Raising a lower bound with batches of operators: 6 electrons in 7 orbitals of the molecule BC=C=O

The molecule C₂H₃BO (SMILES BC=C=O, with its heavy atoms numbered from the left). Bond lengths in Å: B–C2 1.52; C2–C3 1.30; C3–O 1.16. We keep 6 electrons in 7 delocalized RHF/cc-pVDZ orbitals, named by their main parts, and freeze the other 22. Filled in the mean field: 1 = σ(C2–C3) + σ(B–C2), 2 = σ(C2–C3) − σ(B–C2), 3 = π(C2–C3). Empty: 4 = p(B) + π*(C2–C3–O), 5 = p(B) − π*(C2–C3–O), 6 = σ*(B–C2), 7 = σ*(C2–C3).

Let a_p and b_p remove an up and a down electron from orbital p, and E_pq = a_p†a_q + b_p†b_q. Then H = Σ h_pq E_pq + ½ Σ (pq|rs) (E_pq E_rs − δ_qr E_ps) is defined by these rounded integrals, with h_pq = h_qp and (pq|rs) = (qp|rs) = (rs|pq). Any others are set to zero. That can drop small repulsion integrals, apart from their mean field, which we add to h. With that and the rounding, this H is only a model of the active space. Energies are in millihartree.
h11 = −3570, h22 = −2977, h33 = −2653, h44 = −1774, h55 = −2082, h66 = −1897, h77 = −2177, h12 = −52, h16 = 219, h17 = −160, h26 = −340, h27 = −14, h34 = 157, h35 = 266, h45 = 164, h67 = 76
(11|11) = 700, (11|22) = 495, (11|33) = 498, (11|44) = 331, (11|55) = 460, (11|66) = 430, (11|77) = 664, (22|22) = 587, (22|33) = 435, (22|44) = 358, (22|55) = 405, (22|66) = 536, (22|77) = 503, (33|33) = 449, (33|44) = 308, (33|55) = 412, (33|66) = 394, (33|77) = 501, (44|44) = 379, (44|55) = 328, (44|66) = 375, (44|77) = 322, (55|55) = 422, (55|66) = 376, (55|77) = 481, (66|66) = 551, (66|77) = 436, (77|77) = 704
(12|12) = 90, (13|13) = 71, (14|14) = 15, (15|15) = 23, (16|16) = 35, (17|17) = 114, (23|23) = 28, (24|24) = 22, (25|25) = 15, (26|26) = 101, (27|27) = 52, (34|34) = 50, (35|35) = 92, (36|36) = 17, (37|37) = 26, (45|45) = 97, (46|46) = 24, (56|56) = 23, (57|57) = 33, (67|67) = 25
(11|12) = 73, (11|16) = −51, (11|26) = 88, (11|27) = −27, (11|34) = −71, (11|35) = −32, (11|45) = −72, (11|67) = −43, (22|12) = −55, (22|16) = −37, (22|17) = 44, (22|26) = 47, (22|27) = 30, (22|35) = −72, (22|45) = 17, (33|12) = 17, (33|16) = −37, (33|17) = 26, (33|26) = 66, (33|34) = −36, (33|35) = −58, (33|45) = −37, (44|12) = −19, (44|26) = −39, (44|34) = 21, (44|35) = 20, (44|45) = 35, (55|12) = 21, (55|16) = −26, (55|26) = 53, (55|34) = −41, (55|35) = −24, (55|45) = −51, (66|12) = −78, (66|16) = −38, (66|17) = 66, (66|27) = 29, (66|34) = 40, (66|35) = −71, (66|45) = 60, (77|12) = 77, (77|16) = −47, (77|17) = 17, (77|26) = 113, (77|34) = −72, (77|35) = −53, (77|45) = −78, (77|67) = −23
(12|16) = 17, (12|17) = −38, (12|26) = 18, (12|27) = −19, (12|34) = −47, (12|35) = 28, (12|45) = −50, (13|14) = −20, (13|24) = −23, (13|25) = 19, (13|56) = 26, (13|57) = −41, (14|57) = 16, (15|37) = −22, (16|17) = −31, (16|26) = −41, (16|35) = 31, (17|26) = 19, (17|27) = 50, (17|34) = 30, (17|35) = −72, (17|45) = 44, (23|56) = −17, (24|46) = −18, (24|56) = −16, (26|27) = 20, (26|34) = −32, (26|35) = −43, (26|45) = −43, (27|34) = 18, (27|35) = −44, (27|45) = 23, (27|67) = 25, (34|35) = −22, (34|45) = 64, (35|45) = −30, (45|67) = 17

E₀ is the lowest energy of this finite-basis H for 6 electrons with total spin 0. ⟨H⟩ is linear in the moments γ_pq = ⟨E_pq⟩ and Γ(pq|rs) = ⟨E_pq E_rs⟩ − δ_qr γ_ps, the spin-free one- and two-electron reduced density matrices (RDMs). As H is real, we can take the state to be real, with γ_pq = γ_qp and Γ(pq|rs) = Γ(rs|pq) = Γ(qp|sr). Minimizing ⟨H⟩ over all values of the moments that meet a chosen set of necessary conditions is a semidefinite program, and gives a lower bound (the variational 2-RDM method, or bootstrap).

Our operators are the excitations E_pq, the triplet excitations M_pq = √6 b_p†a_q, the singlet pairs S_pq = b_q a_p + b_p a_q, the triplet pairs T_pq = √6 a_q a_p, the hole pairs S† and T†, and c_p = √2 a_p and c†. The square roots only clear fractions. Averaging a state over all directions of its spin leaves γ and Γ unchanged, so we always do so, for trial states too. Then γ and Γ determine the averages of our operators' products.

The N-representability conditions that we impose are:
- Sum rules, two for the number of electrons and one for the total spin: Σ γ_pp = 6, Σ_r Γ(pq|rr) = 5γ_pq and Σ_r Γ(pr|rq) = −γ_pq.
- Box bounds: 0 ≤ γ_pp ≤ 2, 0 ≤ Γ(pp|qq) ≤ 4, and any other γ is within ±1 and Γ within ±2.
- ⟨A†A⟩ ≥ 0 for each single operator A above.
- The square O†O has ⟨O†O⟩ ≥ 0 for every real combination O of the operators in a chosen basis, so that their moment matrix ⟨A†B⟩ is positive semidefinite. It has a block for each type of operator, and the constant 1 counts as type E. Complete blocks give the P (S, T), Q (S†, T†) and G (E, M) conditions.

This H is small enough to diagonalize, so we do that first. To make a trial state, we take the main kets of the exact lowest state, and optimize and round their amplitudes. This trial state, which we don't normalize, gives an upper bound. In its kets, pq creates the singlet pair a_p†b_q† + a_q†b_p†, and pp creates a_p†b_p†.
ψ = 500|11 22 33⟩ − 38|11 22 55⟩ − 27|11 22 44⟩ − 25|11 33 66⟩ − 18|22 33 77⟩ + 13|11 22 45⟩ + 12|11 26 35⟩ + 11|11 22 35⟩ + 11|11 26 34⟩ + 10|11 27 35⟩ − 9|11 33 77⟩ − 9|12 33 66⟩ + 9|12 33 77⟩ + 9|17 22 35⟩ − 8|11 33 44⟩ − 7|13 22 57⟩ − 7|16 22 35⟩ − 7|17 22 34⟩ − 6|11 22 77⟩ − 6|22 33 66⟩ − 5|11 27 34⟩ − 5|22 33 55⟩ + 5|22 33 67⟩ − 4|11 22 66⟩ − 4|11 26 44⟩ − 4|11 33 67⟩ − 3|11 33 55⟩ + 3|11 55 66⟩ − 3|17 26 33⟩ + 2|11 34 66⟩ + 2|17 22 33⟩ + 2|17 22 45⟩ + 2|22 55 77⟩ + |11 27 45⟩ + |17 26 55⟩ − |17 35 66⟩
Its energy is U ≈ −11378.814, and its correlation energy, counted from its first ket, is 49. The orbitals hold 1.99, 1.99, 1.97, 0.01, 0.02, 0.01 and 0.01 electrons. By the gap we mean U minus the lower bound, and by a gain or loss a rise or fall of the lower bound. We also solve with complete blocks beforehand, and use that bound and E₀ to judge our progress and decide when to stop.

We start from the 151 operators that come nearest to annihilating ψ, and add 7 by a quick search that, after each solve, takes the candidate with the highest estimated gain per operator. That gives this basis:
Block E: all but the constant, E11, E22, E33, E41, E42, E51, E52, E61, E63, E71, E72 and E73
Block M: all but M41, M42, M43, M51, M52, M53, M61, M62, M63, M72 and M73
Block S: all but S12, S13 and S23
Block S†: all but S44†, S45†, S46†, S47†, S55†, S56†, S57†, S66†, S67† and S77†
Block T: all but T12, T13 and T23
Block T†: all but T45†, T46†, T47†, T56†, T57† and T67†
Block c: c4, c5, c6, c7
Block c†: c1†, c2†, c3†
The bound is then −11437.9.

For a large molecule, one solve for each operator is too slow, so here we add batches of up to 9. A candidate is an operator or small group that would give its block a negative eigenvalue at the minimizer, and its square is that of the lowest eigenvector. In each round we shortlist up to 80 candidates, by cheap estimates that use ψ. Choices are made before rounding, and ties or very near ties are broken arbitrarily. Gains, losses and computed bounds follow from the rounded gaps, so a very small gain or loss shows as zero. Moments, matrix entries, weights and other diagnostics are each rounded from unrounded values, so they can disagree in the last digits, or show as zero when small. Numbers are computed in floating point unless they are called proved. Proved bounds are rounded outwards, and the windows between them come from the printed numbers, as do percentages. By the minimizer we mean the optimal moments, taken near their analytic centre if they aren't unique.

If a square averages to −v at the minimizer, forcing it up to zero should raise the bound by about kv²/2, where k is its stiffness. A new operator often gains more than that, since it allows other squares too. One extra solve gives the stiffness of every square: 1/k = gᵀ(∇²Φ)⁻¹g, where g is the gradient of that average with respect to the independent moments, and Φ = −μ Σ log det is the interior-point solver's barrier, summed over the blocks and scalar inequalities, at the central path's point with μ = gap/200.

Candidates can overlap, if they push the minimizer the same way. With C_ij = g_iᵀ(∇²Φ)⁻¹g_j, the overlap of two is C_ij/√(C_ii C_jj), and a batch's joint estimate is the maximum of w·v − wᵀCw/2 over weights w ≥ 0. We fill batches in several ways: by violation per operator, by estimate per operator, by whatever adds most to the joint estimate per operator, and by estimate within each of the two most promising blocks, if that gives a full batch that is new. To offset the factors √6, we divide the violations in blocks M, T and T† by 3 before comparing them. We then solve again for each batch and keep the best. The gains of single candidates and pairs are shown only for comparison, and the pairs are mostly those with the lowest and highest overlaps.

The dual solution is a certificate: it writes ⟨H⟩ as the bound plus nonnegative terms, such as weighted squares. A term's slack is its value in ψ, so the slacks add up to the gap and show where the bound, or ψ, falls short. In a tight certificate, an operator's square can therefore have a large weight only if the operator nearly annihilates ψ. A certificate's split into squares isn't unique, so squares that we quote in different places can come from different splits.

Round 1. The gap is 59.1.
Terms with most slack, taking at most one from each block: the square of M27 − 0.67 M35 + 0.64 M17 − 0.43 M16 + … with weight 67 has 17; the square of E17 + 0.73 E27 − 0.67 E16 − 0.49 E35 + … with weight 225 has 14; the square of S77 + 0.46 S66 + 0.38 S44 + 0.37 S55 + … with weight 96 has 7.
The off-diagonal moments that lower the minimizer's energy most, relative to ψ, are Γ(17|27) = −0.20 (−0.03 in ψ; coefficient 100 in ⟨H⟩, counting every term with this moment), Γ(16|26) = 0.23 (0.04 in ψ; coefficient −82 in ⟨H⟩) and Γ(17|35) = 0.20 (0.10 in ψ; coefficient −144 in ⟨H⟩).
The candidates in any of the batches:
add | lowest eigenvector of the enlarged matrix | eigenvalue −v | eigenvector's square in ψ | k | kv²/2 | gain
1 | 0.7 E35 − 0.4 E26 − 0.4 E17 − 0.06 + … | −0.0031 | 0.017 | 3800 | <0.1 | 0.2
E11 | 0.6 E35 − 0.4 E26 + 0.4 E34 − 0.03 E11 + … | −0.0035 | 0.014 | 3600 | <0.1 | 0.2
E22 | 0.7 E35 − 0.4 E17 − 0.4 E26 − 0.03 E22 + … | −0.0031 | 0.019 | 4000 | <0.1 | 0.2
E33 | 0.6 E35 − 0.5 E26 − 0.3 E17 − 0.03 E33 + … | −0.0034 | 0.018 | 3800 | <0.1 | 0.2
E51 | 0.9 E37 − 0.4 E15 − 0.1 E31 − 0.1 E51 + … | −0.034 | 0.035 | 620 | 0.4 | 1.8
E52 | 0.5 E56 − 0.4 E32 + 0.3 E25 − 0.018 E52 + … | −0.00056 | 0.0065 | 370 | <0.1 | 0.0
E61 | 0.8 E26 − 0.4 E16 + 0.3 E17 − 0.1 E61 + … | −0.035 | 0.032 | 4100 | 2.5 | 6.3
E71 | 0.6 E27 − 0.5 E35 + 0.5 E17 + 0.2 E71 + … | −0.053 | 0.037 | 4600 | 6.5 | 15.3
E72 | 0.6 E17 + 0.6 E27 − 0.4 E35 + 0.2 E72 + … | −0.049 | 0.044 | 3900 | 4.7 | 10.7
E73 | 0.9 E15 + 0.2 E75 − 0.2 E37 − 0.1 E73 + … | −0.029 | 0.030 | 180 | 0.1 | 1.6
M51 | 0.8 M37 − 0.4 M15 − 0.2 M36 + 0.1 M51 + … | −0.076 | 0.053 | 58 | 0.2 | 1.7
M53 | 0.7 M17 − 0.6 M35 + 0.3 M27 + 0.2 M53 + … | −0.14 | 0.13 | 3.9 | <0.1 | 2.7
M72 | 0.7 M27 + 0.7 M17 − 0.2 M35 − 0.1 M72 + … | −0.12 | 0.15 | 10 | 0.1 | 5.9
S12 | 0.7 S66 − 0.6 S77 − 0.3 S12 − 0.08 S67 + … | −0.17 | 0.11 | 360 | 5.2 | 11.0
S13 | 0.9 S57 − 0.2 S13 − 0.2 S47 + 0.1 S46 + … | −0.090 | 0.058 | 59 | 0.2 | 5.7
S57† | 0.9 S13† − 0.2 S57† + 0.2 S23† + 0.1 S15† + … | −0.076 | 0.059 | 22 | 0.1 | 2.8
S66† | 0.7 S12† − 0.5 S22† − 0.4 S11† − 0.1 S66† + … | −0.063 | 0.032 | 1300 | 2.6 | 5.2
S77† | 0.7 S11† + 0.5 S22† + 0.5 S12† + 0.2 S77† + … | −0.080 | 0.054 | 1200 | 3.8 | 7.0
Some pairs of them:
one | other | overlap | gain from both
1 | E11 | 0.97 | 5.3
1 | E33 | 0.99 | 1.1
E51 | E52 | −0.39 | 1.9
E71 | E72 | 0.29 | 21.0
The batches:
filled by | candidates | sum of estimates | joint estimate | gain
most violated | S12; S13; S77†; S57†; S66†; E71; E72; M53; M72 | 23.2 | 14 | 40.2
highest estimates | E71; S12; E72; S77†; S66†; E61; E51; S13; M51 | 26.1 | 16 | 42.6
best joint estimate | E71; S12; E51; S66†; S77†; E61; E72; S13; E52 | 25.9 | 16 | 42.5
block E only | E71; E72; E61; E51; E73; E11; E33; E22; 1 | 14.2 | 13 | 40.2
We keep E51, E61, E71, E72, M51, S12, S13, S66† and S77†.

Round 2. The gap is 16.52.
The candidates in any of the batches:
add | eigenvector | −v | in ψ | k | kv²/2 | gain
1 | 0.8 E35 − 0.4 E26 + 0.2 E17 − 0.1 + … | −0.015 | 0.010 | 5600 | 0.63 | 1.08
E11 | 0.8 E35 − 0.4 E26 + 0.2 E17 − 0.06 E11 + … | −0.015 | 0.011 | 5300 | 0.60 | 1.08
E22 | 0.8 E35 − 0.4 E26 + 0.2 E17 − 0.06 E22 + … | −0.015 | 0.011 | 5200 | 0.59 | 1.07
E33 | 0.8 E35 − 0.4 E26 + 0.2 E17 − 0.06 E33 + … | −0.016 | 0.011 | 5100 | 0.65 | 1.11
E41 | 0.6 E37 − 0.5 E14 + 0.5 E25 − 0.07 E41 + … | −0.0079 | 0.010 | 3400 | 0.11 | 0.35
E42 | 0.7 E24 + 0.5 E15 − 0.2 E31 + 0.06 E42 + … | −0.0055 | 0.0084 | 94 | <0.01 | 0.15
E52 | 0.6 E14 − 0.6 E25 + 0.3 E57 − 0.05 E52 + … | −0.0038 | 0.0066 | 350 | <0.01 | 0.15
E63 | 0.5 E36 − 0.5 E15 − 0.3 E24 + 0.05 E63 + … | −0.0032 | 0.0079 | 31 | <0.01 | 0.09
E73 | 0.6 E14 + 0.5 E15 + 0.4 E75 − 0.08 E73 + … | −0.011 | 0.0083 | 670 | 0.04 | 0.77
M41 | 0.8 M14 + 0.3 M13 + 0.3 M15 − 0.03 M41 + … | −0.0050 | 0.0074 | 3900 | 0.05 | 0.15
M73 | 0.5 M25 + 0.4 M23 + 0.4 M15 + 0.07 M73 + … | −0.018 | 0.014 | 6.8 | <0.01 | 0.31
S23 | 0.6 S46 + 0.5 S56 + 0.4 S57 − 0.1 S23 + … | −0.027 | 0.014 | 0.76 | <0.01 | 0.01
S44† | 0.7 S22† + 0.6 S11† + 0.4 S33† + 0.08 S44† + … | −0.023 | 0.019 | 1900 | 0.50 | 1.06
S44†, S55† | 0.6 S22† + 0.5 S33† + 0.5 S11† + 0.09 S35† + … | −0.041 | 0.016 | 1200 | 1.0 | 1.71
S55† | 0.6 S22† + 0.6 S11† + 0.4 S33† + 0.07 S55† + … | −0.013 | 0.012 | 1700 | 0.14 | 0.41
S57† | 0.8 S13† + 0.5 S23† − 0.2 S25† − 0.1 S57† + … | −0.012 | 0.0077 | 4.8 | <0.01 | 0.17
S67† | 0.9 S11† − 0.3 S35† + 0.2 S33† − 0.05 S67† + … | −0.0031 | 0.0088 | 4700 | 0.02 | 0.08
T13 | 0.7 T37 − 0.5 T15 − 0.3 T47 + 0.05 T13 + … | −0.0093 | 0.010 | 4500 | 0.19 | 0.37
T57† | 0.7 T15† + 0.5 T13† − 0.4 T14† − 0.03 T57† + … | −0.0036 | 0.010 | 330 | <0.01 | 0.04
Some pairs of them:
one | other | overlap | gain from both
1 | E11 | 0.99 | 2.36
1 | E33 | 0.99 | 1.23
E42 | S57† | 0.00 | 0.34
S57† | T57† | −0.97 | 0.30
The batches:
filled by | candidates | sum of estimates | joint estimate | gain
most violated | S23; S44†; E33; E22; E11; 1; S55†; S57†; E73 | 3.15 | 1.4 | 5.60
highest estimates | E33; 1; E11; E22; S44†; T13; S55†; E41; M41 | 3.46 | 1.5 | 4.97
best joint estimate | E33; S44†, S55†; T13; S67†; E41; E73; M73; T57† | 2.01 | 2.1 | 4.03
block E only | E33; 1; E11; E22; E41; E73; E52; E42; E63 | 2.62 | 0.74 | 4.24
We keep the constant, E11, E22, E33, E73, S23, S44†, S55† and S57†.

Round 3. The gap is 10.92.
Off the diagonal, the energy is lowered most by Γ(15|37) = 0.07 (−0.01 in ψ; coefficient −44 in ⟨H⟩), Γ(17|17) = −0.097 (−0.071 in ψ; coefficient 114 in ⟨H⟩) and γ16 = −0.007 (−0.001 in ψ; coefficient 438 in ⟨H⟩).
The candidates in any of the batches:
add | eigenvector | −v | in ψ | k | kv²/2 | gain
E41 | 0.7 E25 − 0.5 E36 − 0.3 E15 − 0.03 E41 + … | −0.0012 | 0.0033 | 12000 | 0.01 | 0.05
E42 | 0.8 E36 + 0.4 E15 + 0.3 E24 + 0.07 E42 + … | −0.0073 | 0.0045 | 2700 | 0.07 | 0.20
E52 | 0.7 E36 + 0.6 E37 − 0.2 E15 + 0.07 E52 + … | −0.0080 | 0.0073 | 2200 | 0.07 | 0.32
E63 | 0.6 E25 + 0.6 E24 − 0.4 E15 + 0.09 E63 + … | −0.012 | 0.0076 | 1700 | 0.12 | 0.33
M42 | 0.6 M36 − 0.6 M24 + 0.3 M25 + 0.04 M42 + … | −0.0059 | 0.0038 | 1200 | 0.02 | 0.04
M43 | 0.8 M34 − 0.3 M45 + 0.3 M55 − 0.03 M43 + … | −0.0020 | 0.0061 | 3000 | 0.01 | 0.02
M52 | 0.5 M36 + 0.5 M25 + 0.3 M23 + 0.012 M52 + … | −0.00060 | 0.0055 | 2300 | <0.01 | 0.01
M53 | 0.7 M35 − 0.6 M17 + 0.2 M26 − 0.09 M53 + … | −0.018 | 0.010 | 1400 | 0.23 | 0.40
M61 | 0.7 M17 + 0.4 M26 − 0.4 M16 + 0.04 M61 + … | −0.0063 | 0.018 | 3500 | 0.07 | 0.16
M62 | 0.6 M26 + 0.5 M17 − 0.4 M16 − 0.07 M62 + … | −0.023 | 0.016 | 2200 | 0.58 | 0.82
M63 | 0.5 M36 − 0.4 M23 − 0.4 M24 − 0.018 M63 + … | −0.00032 | 0.0080 | 1600 | <0.01 | 0.00
M72 | 0.7 M17 + 0.4 M27 + 0.4 M26 − 0.03 M72 + … | −0.0052 | 0.014 | 4800 | 0.06 | 0.16
M73 | 0.6 M13 − 0.3 M57 − 0.3 M75 + 0.024 M73 + … | −0.0015 | 0.0051 | 5600 | 0.01 | 0.04
S45† | 0.9 S33† + 0.2 S11† − 0.1 S35† − 0.06 S45† + … | −0.0053 | 0.0035 | 2100 | 0.03 | 0.11
S67† | 0.6 S12† − 0.5 S33† + 0.5 S22† + 0.06 S67† + … | −0.0020 | 0.0076 | 1700 | <0.01 | 0.02
T13 | 0.6 T37 − 0.5 T15 − 0.4 T46 + 0.021 T13 + … | −0.0019 | 0.0047 | 12000 | 0.02 | 0.06
T23 | 0.7 T46 + 0.6 T56 + 0.3 T57 + 0.06 T23 + … | −0.020 | 0.0035 | 2500 | 0.50 | 0.97
Some pairs of them:
one | other | overlap | gain from both
E41 | T13 | −0.05 | 0.11
E42 | E52 | −0.18 | 0.60
M42 | M63 | 0.69 | 0.06
M61 | M72 | 0.79 | 0.39
The batches:
filled by | candidates | sum of estimates | joint estimate | gain
most violated | E63; E52; M62; E42; T23; M53; S45†; M61; S67† | 1.67 | 1.2 | 3.51
highest estimates | M62; T23; M53; E63; E42; E52; M61; M72; S45† | 1.73 | 1.2 | 3.89
best joint estimate | M62; T23; M53; M42; T13; M73; M43; E41; M52 | 1.38 | 1.3 | 2.87
block M only | M62; M53; M61; M72; M42; M73; M43; M52; M63 | 0.98 | 0.91 | 2.47
We keep E42, E52, E63, M53, M61, M62, M72, S45† and T23.

With 27 operators added, the bound is −11385.84 and the gap is 7.03. We stop here, because little is left to gain in this way.

To judge what completing one block would gain, we can add up kv²/2 over the negative eigenvectors that it would have at the last minimizer:
block | lowest eigenvalue | Σ kv²/2 | gain
E | −0.0010 | 0.04 | 0.10
M | −0.0078 | 0.17 | 0.32
S† | −0.0028 | 0.03 | 0.06
T | −0.0012 | 0.02 | 0.05
T† | 0.0017 | 0 | 0.00
Completing every block, which gives all of P, Q and G, would leave a gap of 6.45. Adding the T1 and T2 conditions as well, ⟨O†O + OO†⟩ ≥ 0 for every cubic O, would leave 1.016.

Call an orbital full if it holds over 1.5 electrons in ψ, empty if under 0.5, and otherwise half-full. This is what the bound loses when a whole class of operators is taken out of the basis, leaving aside the constant and any linear operators:
block | takes electrons from | puts them into | operators | loss
E | full | full | 9 | 8.31
E | empty | full | 12 | 228.7
E | full | empty | 11 | 214.0
E | empty | empty | 16 | 12.22
M | full | full | 9 | 0.58
M | empty | full | 12 | 2.68
M | empty | empty | 16 | 0.69
M | full | empty | 6 | 2.52
S | full, full | – | 6 | 3.82
S | empty, full | – | 12 | 1.00
S | empty, empty | – | 10 | 4.92
S† | – | full, full | 6 | 2.14
S† | – | empty, full | 12 | 0.06
S† | – | empty, empty | 6 | 2.14
T | empty, full | – | 12 | 1.58
T | full, full | – | 1 | 0.48
T | empty, empty | – | 6 | 0.57
T† | – | full, full | 3 | 0.00
T† | – | empty, full | 12 | 0.00

The sum-of-squares certificate for the conditions that we chose, rounded to rational numbers and verified in exact arithmetic, proves E₀ ≥ −11385.85. These are some of its main squares:
weight | operator | slack
441 | E17 + 0.46 E27 − 0.26 E35 − 0.56 + … | 0.6
349 | E26 − 0.33 E16 − 0.27 E44 + 0.48 + … | 0.4
172 | E12 − 0.86 E66 − 0.73 E22 + 2.14 + … | 0.7
128 | E35 − 0.32 E34 + 0.11 E21 + 0.17 + … | 0.2
77 | M17 + 0.44 M27 − 0.35 M35 + 0.24 M26 + … | 0.3
73 | E44 + 0.93 E33 + 0.88 E55 − 2.48 + … | 0.3
Since E17 puts an electron into the nearly full σ(C2–C3) + σ(B–C2), it nearly annihilates ψ, and its square averages to only 0.010 there.
Since E26 takes an electron from the nearly empty σ*(B–C2), it nearly annihilates ψ, and its square averages to only 0.015 there.
The sum E33 + E44 + E55 counts the electrons in π(C2–C3), p(B) + π*(C2–C3–O) and p(B) − π*(C2–C3–O) together, and that number fluctuates much less than its parts: its variance is 0.0023 in ψ, against 0.017 for E44 alone.

With the trial state, we have proved −11385.85 ≤ E₀ ≤ −11378.81, a window of 7.04, or 14% of ψ's correlation energy. Our earlier diagonalization gave E₀ ≈ −11379.70, so the lower bound is off by 6.15 and the upper by 0.89.